Second-order bounds on the quadrupole moment Θ_xx of triplet CrO₂

CrO₂ lies in the yz plane, with z pointing from Cr along the bisector of its two equal bonds. It has Cr–O = 1.58 Å and ∠OCrO = 130°. Ĥ is the Coulomb Hamiltonian of 8 electrons (32 more are frozen) in 9 orbitals: 9a₁² 3b₁² 6b₂² 4b₁¹ 10a₁¹ of Hartree–Fock (ROHF) in def2-TZVP, and the 4 virtual combinations closest to the MINAO space. Its rounded integrals define a finite-basis problem, not the continuum one. Energies are in Eh, with totals counted from E(ROHF) = −1192.929 Eh. The spin-averaged Fock levels are 9a₁ −0.473 (95% on O), 3b₁ −0.467 (95% on O), 6b₂ −0.453 (99% on O), 4b₁ −0.216 (96% on Cr), 10a₁ −0.215 (96% on Cr), 11a₁ 0.009 (91% on Cr), 2a₂ 0.121 (70% on Cr), 7b₂ 0.165 (62% on Cr) and 12a₁ 0.271 (71% on Cr). Percentages are uncertified weights of orbitals on sets of like atoms and, below, of vectors in excitations i → a of the ROHF determinant (only the largest are listed).

ψ is the lowest of 1900 ³B₁ states (in C₂v), and A is the quadrupole moment Θ_xx, ½Σq(3x² − r²) over all charges q, about the centre of nuclear charge (in ea₀²). Operators are projected on these states. Enclose ⟨A⟩ in ψ with a width quadratic in the error of the trial states φ: configuration interaction truncated by excitation rank. A sharp floor under the second level may be used. Bounds are rounded outwards. Widths are taken from the printed bounds; other table entries, intermediate steps and diagnostics use unrounded values.

As exceptions, shares of the width and ratios quoted in the text come from the printed numbers. The bound s on the sine of φ's angle to ψ is rounded up.

The one-electron matrix of A has the rounded eigenvalues −1.57, −0.11, 0.81, 1.02, 1.66, 2.02, 2.29, 4.38, 4.44, and the nuclei and frozen electrons add −15.82. Filling the unrounded ones from either end with 5 up spins and 3 down spins gives A₋ = −14.9 ≤ A ≤ A₊ = 10.1. The second ³B₁ level (62% 10a₁ → 11a₁), rounded down, is β = 0.043. A verified Cholesky factorization of Ĥ − β plus a rank-one term proves that only ψ lies below it (this step needs the whole matrix, and is not timed below). Let E and a be the means in φ, r = (Ĥ − E)φ, σ = ‖r‖ and f = (A − a)φ. By Temple and Eckart, the sine of φ's angle to ψ is at most s = σ/√(σ² + (β − E)²).

For x ⊥ φ, subtracting [Ĥ, |x⟩⟨φ| − |φ⟩⟨x|] from A leaves ⟨A⟩ unchanged since ψ is an eigenstate (the hypervirial theorem). In φ, the mean becomes a′ = a − 2⟨r, x⟩ and the spread ρ = ‖f − Kx‖, where K is Ĥ − E projected off φ. Splitting ψ along and across φ then puts ⟨A⟩ between a′ ∓ 2sρ + s²(A∓ − a′ ∓ 2σ‖x‖), and solving Kx ≈ f removes the term linear in s.

CISDTQ5 has E = −0.0502 and σ = 0.005795, so s = 0.005795/√(0.005795² + 0.0932²) ≈ 0.0621. It has a = 5.124, ‖f‖ = 2.098 and ⟨r, f⟩ = −8.39×10⁻⁷. On f, K has mean 0.42742 and root mean square 0.60700, so the best multiple is x = (0.42742/0.60700²) f = 1.16 f, with ρ = 2.098×√(1 − (0.42742/0.60700)²) ≈ 1.49. With x minimizing ρ among m vectors f, Kf, …:
m | ms | ρ | ‖x‖ | a′ | 2sρ | lower | upper
0 | – | 2.10 | 0 | 5.124 | 0.260 | 4.78 | 5.41
1 | 16 | 1.49 | 2.43 | 5.124 | 0.185 | 4.86 | 5.33
2 | 31 | 1.07 | 5.27 | 5.123 | 0.133 | 4.91 | 5.28
4 | 49 | 0.762 | 7.46 | 5.124 | 0.0946 | 4.95 | 5.24
8 | 75 | 0.300 | 12.1 | 5.124 | 0.0372 | 5.00 | 5.19
16 | 110 | 0.0178 | 13.6 | 5.124 | 0.00221 | 5.04 | 5.15
32 | 190 | 3.79×10⁻⁵ | 13.6 | 5.124 | 4.70×10⁻⁶ | 5.045 | 5.144

At m = 16 the bounds are 5.124 − 0.00221 − 0.00385×(20.02 + 0.16) and 5.124 + 0.00221 + 0.00385×(4.98 + 0.16). The two terms in ρ are then 4.0% of the width, against 83% at m = 0. The last x is 61% 10a₁ → 11a₁, 25% 9a₁ → 11a₁ and 4.7% 10a₁ → 12a₁, and its largest contributions to a′ − a are −3.6×10⁻⁵ (9a₁² 3b₁² 6b₂² → 11a₁ 2a₂² 7b₂² 12a₁), −2.3×10⁻⁵ (9a₁² 3b₁² 6b₂² → 11a₁² 2a₂² 7b₂²) and −1.1×10⁻⁵ (9a₁² 3b₁² 6b₂² → 2a₂² 7b₂² 12a₁²).

Diagonalization gives 5.12360, from which these errors are counted. Each row uses the first m within 15% of its best width, and the last column divides its width by 0.261, the distance from ROHF's 5.385 to the uncertified true 5.124 (A₋ or A₊ marks a bound no better than that):
φ | dimension | σ | s | error of a | of the last a′ | width at m = 0 | m used | lower | upper | relative width
ROHF | 1 | 0.252 | 0.986 | 0.26 | 0.020 | 25 | 0 | A₋ | A₊ | 96
CIS | 14 | 0.252 | 0.986 | 0.24 | 0.044 | 25 | 0 | A₋ | A₊ | 96
CISD | 144 | 0.0752 | 0.637 | 0.051 | 0.0057 | 16 | 4 | −5 | 9 | 54
CISDT | 622 | 0.0697 | 0.606 | 0.017 | 0.0046 | 15 | 4 | −4 | 9 | 50
CISDTQ | 1329 | 0.00997 | 0.107 | 0.0028 | 7.8×10⁻⁵ | 1.3 | 16 | 4.88 | 5.19 | 1.2
CISDTQ5 | 1779 | 0.00580 | 0.0621 | 9.7×10⁻⁵ | 1.6×10⁻⁵ | 0.63 | 16 | 5.04 | 5.15 | 0.42
CISDTQ56 | 1893 | 0.000522 | 0.00561 | 1.5×10⁻⁵ | 1.8×10⁻⁷ | 0.049 | 32 | 5.12297 | 5.12376 | 0.0030

For ROHF and CIS the commutator gains less than 15%. From CIS to CISDTQ56, s falls 180-fold, the plain width 510-fold and the corrected one 32000-fold. The ROHF value, 5.385036, is first excluded by CISDTQ, and CISDTQ56 proves that correlation in this space lowers ⟨A⟩ by 0.26127 to 0.26207 ea₀². ⟨A⟩ is positive, as CISDTQ is the first to prove. Of the uncertified shift, −0.261, changes of occupation (chiefly 9a₁ −0.032, 3b₁ −0.026, 6b₂ −0.024, 2a₂ +0.029 and 7b₂ +0.035) supply −0.169. The other −0.092 is off-diagonal, A_pq times the density matrix, with its largest terms from 10a₁–11a₁ (2×1.29×(−0.0349) ≈ −0.090), 9a₁–11a₁ (2×0.651×(−0.0479) ≈ −0.062) and 9a₁–12a₁ (2×0.323×0.0484 ≈ 0.031).

Changing Cr–O from 1.58 Å, with new orbitals, CISDTQ56 gives:
Cr–O | ROHF | range | s | m | ρ | a′ | lower | upper
1.40 Å | 4.33 | [−12.5, 8.8] | 0.0038 | 32 | 3.7×10⁻⁶ | 4.17978 | 4.17955 | 4.17985
1.70 Å | 6.04 | [−17, 11.4] | 0.0096 | 32 | 0.00013 | 5.5232 | 5.5211 | 5.5238
1.90 Å | 7.22 | [−20.9, 12.8] | 0.016 | 32 | 0.0027 | 6.3140 | 6.3076 | 6.3156

So ⟨A⟩ rises at each step from 1.40 Å to 1.90 Å.